Pairing the squares of a quadratic Hamiltonian

A particle in the plane has coordinates x, y and momenta p, q, with [x, p] = [y, q] = i. Find the lowest energy E₀ of H = (p − 2y)² + (3x + q)² + (x + q)² + (x + 3y)².

E₀ is rounded down, and the product state's energy is rounded up. Percentages come from the rounded numbers as printed.

Number the squared operators in order, with [Lⱼ, Lₖ] = icⱼₖ. Then Lⱼ² + Lₖ² ≥ |cⱼₖ|, the difference being (Lⱼ ± iLₖ)†(Lⱼ ± iLₖ). The pairings give
  c₁₂ = −3 − 2 = −5 and c₃₄ = −3: H ≥ 8
  c₁₃ = −1 − 2 = −3 and c₄₂ = 3: H ≥ 6
  c₁₄ = −1 and c₂₃ = 0: H ≥ 1

Rotating L₂, L₃ and L₄ keeps H, and turns the first pairing's bound into n·(e ± b) for any unit vector n, where e and b are the two columns above. A rotation of all four makes two pairs that commute with each other, so the best n is sharp. Here e + b = (−8, 0, −1) and e − b = (−2, −6, −1), with squared lengths 65 and 41. So E₀ = √65 > 8.062.

With symmetrized products, H = 11x² + 6xy + 8xq + 13y² − 4yp + p² + 2q². The best centred product state has √(11·1) + √(13·2) = √11 + √26 < 8.416, which is 4.4% too high, while the best plain pairing, 8, is 0.77% too low.